The transverse-field Ising model on a 7-site fragment of the honeycomb lattice, at Γ = 3

With Pauli matrices on 7 sites, H = C − Γ Σ Xᵢ and C = Σ J ZᵢZⱼ over 6 bonds:
J = −1 on 1–4, 2–3, 2–5, 4–5, 5–6, 6–7
Bound the lowest energy E₀.

Bounds are rounded outwards (lower ones down, upper ones up), and the values g(b) are rounded down before they are summed. Errors come from the printed bounds.

C is least, −6, in 2 configurations, such as all up. So −6 − 7×3 = −27 ≤ E₀ ≤ −21, the energy with every X = 1. Give each site half of its bonds' energy, of size at most ½Σ|J|. Xᵢ anticommutes with that, so E₀ ≥ −3×√(3² + 0.5²) − 3×√(3² + 1²) − √(3² + 1.5²) ≥ −21.966.

No off-diagonal element is positive, so E₀ ≥ min Hψ/ψ over configurations, for any ψ > 0 (Barta). Take ψ = r^(C/2) with r = 0.85. If flipping site i raises C by 2bᵢ, then Hψ/ψ = Σ g(bᵢ) with g(b) = −b/2 − 3×0.85ᵇ, which is at least −3.343 at b = 3, −3.168 at 2, −3.05 at 1, −3 at 0, −3.03 at −1, −3.153 at −2, −3.385 at −3. The worst configuration at each value of C:
C | configurations | down spins of the worst | Hψ/ψ
−6 | 2 | {} | g(3) + 3g(2) + 3g(1) ≥ −21.997
−4 | 12 | {1} | g(3) + 2g(2) + 2g(1) + g(0) + g(−1) ≥ −21.809
−2 | 30 | {2} | 2g(2) + 3g(1) + g(−1) + g(−2) ≥ −21.669
0 | 40 | {5} | 3g(1) + 3g(0) + g(−3) ≥ −21.535
2 | 30 | {1,5} | 2g(1) + 2g(0) + g(−1) + g(−2) + g(−3) ≥ −21.668
4 | 12 | {1,3,5} | g(1) + g(0) + 2g(−1) + 2g(−2) + g(−3) ≥ −21.801
6 | 2 | {2,4,6} | 3g(−1) + 3g(−2) + g(−3) ≥ −21.934
So Barta's bound is E₀ ≥ −21.997.

The eigenvector certifies −21.50359 ≤ E₀ ≤ −21.50358. It has mean X ≈ 0.98, and weight ≈ 0.043 on the 2 minima of C. Optimized Barta and Rayleigh bounds, with sizes counted after symmetry, and errors from that upper end relative to the 0.50358 that it gains below −21:
  log ψ ∝ C (1 parameter): −21.973 (93%) and −21.4999 (0.73%)
  a weight per bond (2 parameters): −21.936 (86%) and −21.5000 (0.71%)
  + ZᵢZⱼ at distance 2 (4 parameters): −21.560 (11%) and −21.50348 (0.020%)
  + all ZᵢZⱼ (6 parameters): −21.520 (3.3%) and −21.50357 (<0.01%)
  + any function of each bᵢ (7 parameters): −21.5095 (1.2%) and −21.50358 (<0.01%)
Minimizing ⟨H⟩ subject only to ⟨O†O⟩ ≥ 0 needs no enumeration. It gives −21.5110 (1.5%; 21 moments) with O spanned by 1 and single Paulis, −21.5110 (1.5%; 29 moments) with bond ZZ too and −21.50362 (<0.01%; 90 moments) with all bond strings.

The two simple lower bounds at other fields, each retuned:
Γ | anticommutation ≥ | r | Barta ≥ | E₀ ≤
0.25 | −6.30 | 0.371 | −6.40 | −6.15
1 | −9.40 | 0.648 | −9.48 | −8.60
10 | −70.30 | 0.9513 | −70.31 | −70.15